Stability against breakup of charges (−1, −1, +3, +1, −2) of masses (3, 3, 1, 1, 1)

Five point charges move in continuous three-dimensional space, with H = Σ pᵢ²/2mᵢ + Σᵢ<ⱼ qᵢqⱼ/rᵢⱼ and ħ = 1. Particles 1 to 5 have charges −1, −1, +3, +1, −2 and masses 3, 3, 1, 1, 1. E is the bottom of the spectrum, at zero total momentum, with identical particles symmetric in space. Labels such as 13 name groups of particles. Is there a bound state, and by how much?

All bounds are rounded outwards (lower ones down, upper ones up), with T and the required −V rounded up. Percentages come from the printed numbers and, except the first trial function's, are rounded down.

By the HVZ theorem the continuum starts at the lowest breakup into two fragments. A trial energy proves binding only against lower bounds on those. A fragment with no attraction counts as 0, and a pair with attraction −g/r and ν = 1/mᵢ + 1/mⱼ has −g²/(2ν). Triples are bounded below by a verified local energy (Barta) or by their pairs, and quadruples by a splitting into triples. Upper bounds come from Gaussians or from their own breakups. Rounded outwards:
13, 23: g = 3, ν = 4/3, energy −3.375
14, 24: g = 1, ν = 4/3, energy −0.375
35: g = 6, ν = 2, energy −9
45: g = 2, ν = 2, energy −1
123: [−5.9710, −5.9618], at least 76% below its pair 13
124: [−0.4021, −0.4002], at least 6.7% below its pair 14
134, 234: [−3.3806, −3.3750], not shown to be below its pair 13
135, 235: [−9.8772, −9.8552], at least 9.5% below its pair 35
145, 245: [−1.0014, −1.0000], not shown to be below its pair 45
345: [−9.0109, −9.0000], not shown to be below its pair 35
1234: [−6.0046, −5.9618]
1235: [−10.2669, −9.9443]
1245: [−1.0020, −1.0000]
1345, 2345: [−9.9436, −9.8552]

The breakups, up to symmetry, are:
fragments | their charges | energy
135 + 24 | 0, 0 | [−10.2522, −10.2302]
1235 + 4 | −1, +1 | [−10.2669, −9.9443]
1345 + 2 | +1, −1 | [−9.9436, −9.8552]
124 + 35 | −1, +1 | [−9.4021, −9.4002]
345 + 12 | +2, −2 | [−9.0109, −9.0000]
123 + 45 | +1, −1 | [−6.9710, −6.9618]
1234 + 5 | +2, −2 | [−6.0046, −5.9618]
145 + 23 | −2, +2 | [−4.3764, −4.3750]
134 + 25 | +3, −3 | [−3.3806, −3.3750]
1245 + 3 | −3, +3 | [−1.0020, −1.0000]
125 + 34 | −4, +4 | 0
The threshold is in [−10.2669, −10.2302]. If the lowest breakup has oppositely charged fragments, their 1/r tail binds them. So it's enough to get below the breakups whose fragments aren't oppositely charged, which lie at or above −10.2522 (135 + 24).

A first trial function is exp(−Σ aᵢⱼrᵢⱼ²), with a₁₃ = a₂₃ = 0.099, a₁₄ = a₂₄ = 0.063, a₃₅ = 2.5, a₄₅ = 0.013 and the rest zero. Its kinetic energy is (3/2)Σaν ≈ (3/2)(2 × 0.099 × 4/3 + 2 × 0.063 × 4/3 + 2.5 × 2 + 0.013 × 2) ≈ 8.19. Each ⟨1/r⟩ is √(8/(πΩ)), where Ω is the pair's resistance in a network of conductances aᵢⱼ: Ω₁₂ = 12.35, Ω₁₃ = Ω₂₃ = 7.854, Ω₁₄ = Ω₂₄ = 10.33, Ω₁₅ = Ω₂₅ = 8.208, Ω₃₄ = 11.12, Ω₃₅ = 0.3982, Ω₄₅ = 11.40. The potential energy is 0.4541 − 6 × 0.5694 − 2 × 0.4965 + 4 × 0.5570 + 3 × 0.4785 − 6 × 2.529 − 2 × 0.4726 ≈ −16.41. The total, about −8.22, is 20% short of −10.2669.

Sums of such Gaussians, symmetrized and with every aᵢⱼ locally optimized as a random search adds terms, under a growing cap on their widths, give in ball arithmetic the upper bounds U. Margins are relative, and rounded down.
Gaussians | U | margin below −10.2669 | below −10.2302 (no proof) | seconds
1 | −8.48 | −17.5% | −17.2% | 0.02
4 | −10.02 | −2.41% | −2.06% | 0.09
12 | −10.23 | −0.360% | −0.00196% | 0.4
35 | −10.3204 | 0.521% | 0.881% | 1.2
100 | −10.3428 | 0.739% | 1.10% | 3.6
300 | −10.3470 | 0.780% | 1.14% | 21

U first passes −10.2669 with 35 Gaussians. The system is bound, by at least 0.0801. A separate splitting of H into triples gives E ≥ −11.244, so the binding energy is at most 1.02.

In the last trial state (⟨1/r⟩ is rounded so as to raise the energy, and ⟨r⟩ is uncertified):
pairs | qᵢqⱼ | ⟨1/r⟩ | ⟨r⟩ | ⟨r⟩ of the pair alone
12 | +1 | 0.76007 | 1.77 | –
13, 23 | −3 | 1.3054 | 1.30 | 0.667
14, 24 | −1 | 0.67444 | 2.14 | 2.00
15, 25 | +2 | 1.0532 | 1.39 | –
34 | +3 | 0.56259 | 2.36 | –
35 | −6 | 2.8358 | 0.539 | 0.500
45 | −2 | 0.57889 | 2.36 | 1.50
Its potential energy is thus V ≤ −20.693, and its kinetic energy is found to be T ≤ 1.0769/m₁ + 1.0769/m₂ + 5.1488/m₃ + 0.31124/m₄ + 4.1692/m₅. For other masses the same state, best dilated, gives E ≤ −V²/(4T). That proves binding if it's below each breakup whose fragments don't have opposite charges, since a 1/r tail binds any that do. For a fragment of three or more, lighter particles keep the lower bound, and ones f times as heavy at worst multiply it by f. For example:
change | T | E ≤ | those breakups ≥ | verdict
m₁ × 0.8 | 10.437 | −10.256 | −10.253 (135 + 24) | bound
m₁ × 1.25 | 10.276 | −10.417 | −12.722 (135 + 24) | undecided
m₃ × 0.8 | 11.635 | −9.200 | −10.253 (135 + 24) | undecided
m₃ × 1.25 | 9.3175 | −11.489 | −12.722 (135 + 24) | undecided
m₄ × 0.8 | 10.425 | −10.268 | −10.193 (135 + 24) | bound
m₄ × 1.25 | 10.285 | −10.408 | −10.319 (135 + 24) | bound
m₅ × 0.8 | 11.390 | −9.398 | −10.253 (135 + 24) | undecided
m₅ × 1.25 | 9.5134 | −11.252 | −12.722 (135 + 24) | undecided
m₁ and m₂ × 0.8 | 10.527 | −10.169 | −10.231 (135 + 24) | undecided
m₁ and m₂ × 1.25 | 10.204 | −10.490 | −12.742 (135 + 24) | undecided
At the original masses it's enough that −V ≥ 20.615 > √(4 × 10.348 × 10.2669). The repulsions add up to at most 6.661 and can only raise thresholds, so they could all be 1.1% stronger.